Stability against breakup of t t p̄ π⁻

Four point charges move in continuous three-dimensional space, with H = Σ pᵢ²/2mᵢ + Σᵢ<ⱼ qᵢqⱼ/rᵢⱼ and ħ = 1. Particles 1 to 4 are t, t, p̄, π⁻, with charges +1, +1, −1, −1 and masses 26.58, 26.58, 8.88, 1.321 in muon masses, so that energies are in muonic hartree. Only Coulomb forces act, and nothing decays. E is the bottom of the spectrum, at zero total momentum, with identical particles symmetric in space. Labels such as 13 name groups of particles. Is there a bound state, and by how much?

All bounds are rounded outwards (lower ones down, upper ones up), with T and the required −V rounded up. Percentages come from the printed numbers and, except the first trial function's, are rounded down.

By the HVZ theorem the continuum starts at the lowest breakup into two fragments. A trial energy proves binding only against lower bounds on those. A fragment with no attraction counts as 0, and a pair with attraction −g/r and ν = 1/mᵢ + 1/mⱼ has −g²/(2ν). Triples are bounded below by a verified local energy (Barta) or by their pairs. Upper bounds come from Gaussians or from their own breakups. Rounded outwards:
13 (t p̄), 23: g = 1, ν = 1/26.58 + 1/8.88, energy [−3.3282, −3.3281]
14 (t π⁻), 24: g = 1, ν = 1/26.58 + 1/1.321, energy [−0.6293, −0.6292]
123 (t t p̄): [−3.5737, −3.5521], at least 6.7% below its pair 13
124 (t t π⁻): [−0.7102, −0.7083], at least 12% below its pair 14
134 (t p̄ π⁻), 234: [−3.3341, −3.3281], not shown to be below its pair 13

The breakups, up to symmetry, are:
fragments | their charges | energy
13 + 24 | 0, 0 | [−3.9575, −3.9573]
123 + 4 | +1, −1 | [−3.5737, −3.5521]
134 + 2 | −1, +1 | [−3.3341, −3.3281]
124 + 3 | +1, −1 | [−0.7102, −0.7083]
12 + 34 | +2, −2 | 0
The lowest is 13 + 24.

A first trial function is exp(−Σ aᵢⱼrᵢⱼ²), with a₁₃ = a₂₃ = 5.3, a₁₄ = a₂₄ = 0.22 and the rest zero. Its kinetic energy is (3/2)Σaν ≈ (3/2)(2 × 5.3 × 0.1502 + 2 × 0.22 × 0.7946) ≈ 2.91. Each ⟨1/r⟩ is √(8/(πΩ)), where Ω is the pair's resistance in a network of conductances aᵢⱼ: Ω₁₂ = 0.3623, Ω₁₃ = Ω₂₃ = 0.1849, Ω₁₄ = Ω₂₄ = 2.363, Ω₃₄ = 2.367. The potential energy is 2.651 − 2 × 3.711 − 2 × 1.038 + 1.037 ≈ −5.81. The total, about −2.90, is 27% short of −3.9575.

Sums of such Gaussians, symmetrized and with every aᵢⱼ locally optimized as a random search adds terms, under a growing cap on their widths, give in ball arithmetic the upper bounds U. Margins are relative, and rounded down.
Gaussians | U | margin below −3.9575 | seconds
1 | −3.48 | −12.1% | 0.02
3 | −3.97 | 0.315% | 0.07
8 | −4.14 | 4.61% | 0.2
20 | −4.1815 | 5.66% | 0.9
60 | −4.1900 | 5.87% | 2.6
200 | −4.1906 | 5.89% | 13

U first passes −3.9575 with three Gaussians. The system is bound, by at least 0.233. A separate splitting of H into triples gives E ≥ −4.649, so the binding energy is at most 0.692.

In the last trial state (⟨1/r⟩ is rounded so as to raise the energy, and ⟨r⟩ is uncertified):
pairs | qᵢqⱼ | ⟨1/r⟩ | ⟨r⟩ | ⟨r⟩ of the pair alone
12 | +1 | 2.3474 | 0.529 | –
13, 23 | −1 | 4.7220 | 0.363 | 0.225
14, 24 | −1 | 1.1965 | 1.22 | 1.19
34 | +1 | 1.1086 | 1.26 | –
Its potential energy is thus V ≤ −8.3810, and its kinetic energy is found to be T ≤ 13.390/m₁ + 13.390/m₂ + 22.804/m₃ + 0.81264/m₄. For other masses the same state, best dilated, gives E ≤ −V²/(4T). That proves binding if it's below each breakup whose fragments don't have opposite charges, since a 1/r tail binds any that do. For example:
change | T | E ≤ | those breakups ≥ | verdict
m₁ × 0.8 | 4.3167 | −4.067 | −3.950 (14 + 23) | bound
m₁ × 1.25 | 4.0900 | −4.293 | −4.133 (13 + 24) | bound
m₃ × 0.8 | 4.8328 | −3.633 | −3.433 (13 + 24) | bound
m₃ × 1.25 | 3.6772 | −4.775 | −4.545 (13 + 24) | bound
m₄ × 0.8 | 4.3446 | −4.041 | −3.837 (13 + 24) | bound
m₄ × 1.25 | 4.0677 | −4.317 | −4.106 (13 + 24) | bound
m₁ and m₂ × 0.8 | 4.4426 | −3.952 | −3.754 (13 + 24) | bound
m₁ and m₂ × 1.25 | 3.9893 | −4.401 | −4.139 (13 + 24) | bound
At the original masses it's enough that −V ≥ 8.1450 > √(4 × 4.1908 × 3.9575). The repulsions add up to at most 3.456 and can only raise thresholds, so they could all be 6.8% stronger.

Suppose that only one level of the trial state's symmetry lay below ρ = −3.9575, which isn't proved. With the state's variance of 0.298 and ρ − U ≥ 0.233, Temple's inequality would give E ≥ −4.190600 − 0.298/0.233 ≥ −5.47, no better than −4.649. A further calculation, which weights the residual by the inverse kinetic energy (Lehmann and Goerisch), would give −4.191334. Without the hypothesis, this shows only that some level lies between that value and ρ.